Handy–Bessis bounds for the well 0.25x⁸ − 0.5x⁴ + 0.5x²

A particle on the whole line has H = p² + V, with V = 0.25x⁸ − 0.5x⁴ + 0.5x² and ħ = 2m = 1. Bound the lowest level, E₀.

Bounds, including derived ones, are rounded outwards (lower ones down, upper ones up). Widths come from the printed numbers.

The lowest state has no node, so μₜ = ∫xᵗψ dx are the moments of a positive measure. For a test function h, (H − E)h = R with
  R = −h″ + (0.25x⁸ − 0.5x⁴ + 0.5x² − E)h.
At E = E₀, ∫Rψ dx = 0. Taking h = xᵗ for even t gives
  0.25μₜ₊₈ − 0.5μₜ₊₄ + 0.5μₜ₊₂ − Eμₜ − t(t − 1)μₜ₋₂ = 0
With μ₀ = 1, in terms of E, μ₂, μ₄ and μ₆,
  μ₈ = 4E − 2μ₂ + 2μ₄
  μ₁₀ = 8 + 4Eμ₂ − 2μ₄ + 2μ₆
  μ₁₂ = 8E + 44μ₂ + 4μ₄ + 4Eμ₄ − 2μ₆
  μ₁₄ = 16 − 8E + 4μ₂ + 8Eμ₂ + 112μ₄ + 4μ₆ + 4Eμ₆
  μ₁₆ = −16 + 16E + 16E² + 88μ₂ − 16Eμ₂ + 12μ₄ + 16Eμ₄ + 216μ₆

Their Hankel matrix must be positive. For instance,
  μ₄μ₈ − μ₆² = 4Eμ₄ − 2μ₂μ₄ + 2μ₄² − μ₆² ≥ 0
  μ₆μ₁₀ − μ₈² = −16E² + 16Eμ₂ − 16Eμ₄ + 8μ₆ − 4μ₂² + 8μ₂μ₄ + 4Eμ₂μ₆ − 4μ₄² − 2μ₄μ₆ + 2μ₆² ≥ 0
Where that fails, some h has R > 0, which the integral above forbids at E₀. At E = 0.7,
  h = x⁴ − 10x² + 26
  h″ = 12x² − 20
  R = 0.25x¹² − 2.5x¹⁰ + 6x⁸ + 5.5x⁶ − 18.7x⁴ + 8x² + 1.8
R is positive, with minimum 0.35 at x ≈ ±0.998. As h > 0 too, the local energy E + R/h exceeds E, and E₀ > 0.7 (Barta).
At E = 0.92,
  h = x¹² − 17x¹⁰ + 98x⁸ − 220x⁶ + 440x⁴ − 2480x² + 5370
  h″ = 132x¹⁰ − 1530x⁸ + 5488x⁶ − 6600x⁴ + 5280x² − 4960
  R = 0.25x²⁰ − 4.25x¹⁸ + 24x¹⁶ − 46x¹⁴ + 51.58x¹² − 577.36x¹⁰ + 2452.34x⁸ − 3825.6x⁶ + 2270.2x⁴ − 313.4x² + 19.6
R is positive, with minimum 7.1 at x ≈ ±0.294. Also h > 0, so E₀ > 0.92.
At E = 1.2,
  h = x⁶ − 20x⁴ + 140x² − 240
  h″ = 30x⁴ − 240x² + 280
  R = 0.25x¹⁴ − 5x¹² + 34.5x¹⁰ − 49.5x⁸ − 81.2x⁶ + 184x⁴ − 48x² + 8
R is positive, with minimum 4.6 at x ≈ ±0.382. Here h changes sign at x ≈ ±1.58. Kept only where h < 0, so that hR < 0, the test function is a trial state of energy below E, so E₀ < 1.2.
At E = 0.97,
  h = x¹⁰ − 8.4x⁸ + 22x⁶ − 60x⁴ + 365x² − 756
  h″ = 90x⁸ − 470.4x⁶ + 660x⁴ − 720x² + 730
  R = 0.25x¹⁸ − 2.1x¹⁶ + 5x¹⁴ − 10.3x¹² + 75.08x¹⁰ − 229.852x⁸ + 236.56x⁶ − 41.3x⁴ − 12.05x² + 3.32
R is positive, with minimum 0.59 at x ≈ ±0.510. Here h changes sign at x ≈ ±1.89, so E₀ < 0.97.
The table has the best bounds found as more moments are used, each with an exactly checked h. Diagonalization guides the search for E. The interval's width is relative to the first excitation energy, E₁ − E₀ ≈ 2.56.

moments up to | largest parity block | E₀ | width | seconds
x⁸ | 3 | ≥ −0.1 | — | 0.03
x¹⁰ | 3 | ≥ −0.1 | — | 0.03
x¹² | 4 | ≥ 0.74 | — | 0.04
x¹⁴ | 4 | [0.84, 1.11] | 0.11 | 0.04
x¹⁶ | 5 | [0.84, 1.05] | 0.082 | 0.05
x²⁰ | 6 | [0.927, 0.965] | 0.015 | 0.05
x²⁴ | 7 | [0.933, 0.9414] | 0.0033 | 0.06
x²⁸ | 8 | [0.93986, 0.9413] | 5.6×10⁻⁴ | 0.06
x³² | 9 | [0.93986, 0.940122] | 1.0×10⁻⁴ | 0.08
x⁴⁰ | 11 | [0.9400697, 0.9400757] | 2.3×10⁻⁶ | 0.1

Any positive factor may multiply both the measure and the test function, which changes the recursion. With moments up to x¹⁴, and factors scaled to the diagonalized state's size:

factor | E₀ | width
exp(−0.3x²) | [0.77, 1.14] | 0.14
exp(−0.7x²) | [0.65, 1.04] | 0.15
exp(−2x²) | [0.75, 1.6] | 0.33
exp(−0.14x⁴) | [0.63, 1.08] | 0.18
exp(−0.3x⁴) | [0.69, 1.06] | 0.14
exp(−x⁴) | ≤ 1.6 | —

None of these factors narrows the interval.

E₀ is concave in the coefficient of x⁸ in V, with slope ⟨x⁸⟩. The same method gives E₀ ≥ 0.9215762 at 0.23 and E₀ ≥ 0.957195 at 0.27. The chords to E₀ ≤ 0.9400757 at 0.25 put ⟨x⁸⟩ in [0.855, 0.925], and diagonalization gives 0.889.

Perturbation theory about the oscillator 1.96x², whose lowest state is exp(−0.7x²), multiplies that state by 1 + h₁ + h₂ + …, with
  h₁ = (94071x² − 36225x⁴ − 24500x⁶ − 7350x⁸)/658560
Its partial sums, of the terms as rounded, compare with the best bounds on E₀ as follows.

order | energy term | sum | (sum − nearer bound)/(E₁ − E₀)
0 and 1 | ≈ 1.114 | 1.114 | 0.068
2 | ≈ −2.155 | −1.041 | −0.77
3 | ≈ 85.743 | 84.702 | 33

Let E* be the lowest level for odd states. With test functions x h,
  R = −h″ − 2x⁻¹h′ + (0.25x⁸ − 0.5x⁴ + 0.5x² − E)h
  0.25μₜ₊₈ − 0.5μₜ₊₄ + 0.5μₜ₊₂ − Eμₜ − t(t + 1)μₜ₋₂ = 0
  μ₈ = 4E − 2μ₂ + 2μ₄
  μ₁₀ = 24 + 4Eμ₂ − 2μ₄ + 2μ₆
  μ₁₂ = 8E + 76μ₂ + 4μ₄ + 4Eμ₄ − 2μ₆
At E = 3.47,
  h = x¹² − 14.3x¹⁰ + 73x⁸ − 180x⁶ + 550x⁴ − 2346x² + 4021
  h′ = 12x¹¹ − 143x⁹ + 584x⁷ − 1080x⁵ + 2200x³ − 4692x
  h″ = 132x¹⁰ − 1287x⁸ + 4088x⁶ − 5400x⁴ + 6600x² − 4692
  R = 0.25x²⁰ − 3.575x¹⁸ + 17.75x¹⁶ − 37.35x¹⁴ + 90.38x¹² − 566.379x¹⁰ + 1959.94x⁸ − 3183.4x⁶ + 2468x⁴ − 848.88x² + 123.13
R is positive, with minimum 2.0 at x ≈ ±1.19. Also h > 0, so E* > 3.47.
At E = 3.66,
  h = x⁸ − 4x⁶ − 60x⁴ + 429x² − 754
  h′ = 8x⁷ − 24x⁵ − 240x³ + 858x
  h″ = 56x⁶ − 120x⁴ − 720x² + 858
  R = 0.25x¹⁶ − x¹⁴ − 15.5x¹² + 109.75x¹⁰ − 164.16x⁸ − 301.86x⁶ + 979.1x⁴ − 747.14x² + 185.64
R is positive, with minimum 4.6 at x ≈ ±1.52. Here h changes sign at x ≈ ±1.97, so E* < 3.66.
Moments up to x⁴⁰ put E* in [3.4962298, 3.496245], and E* − E₀ in [2.5561541, 2.5561753].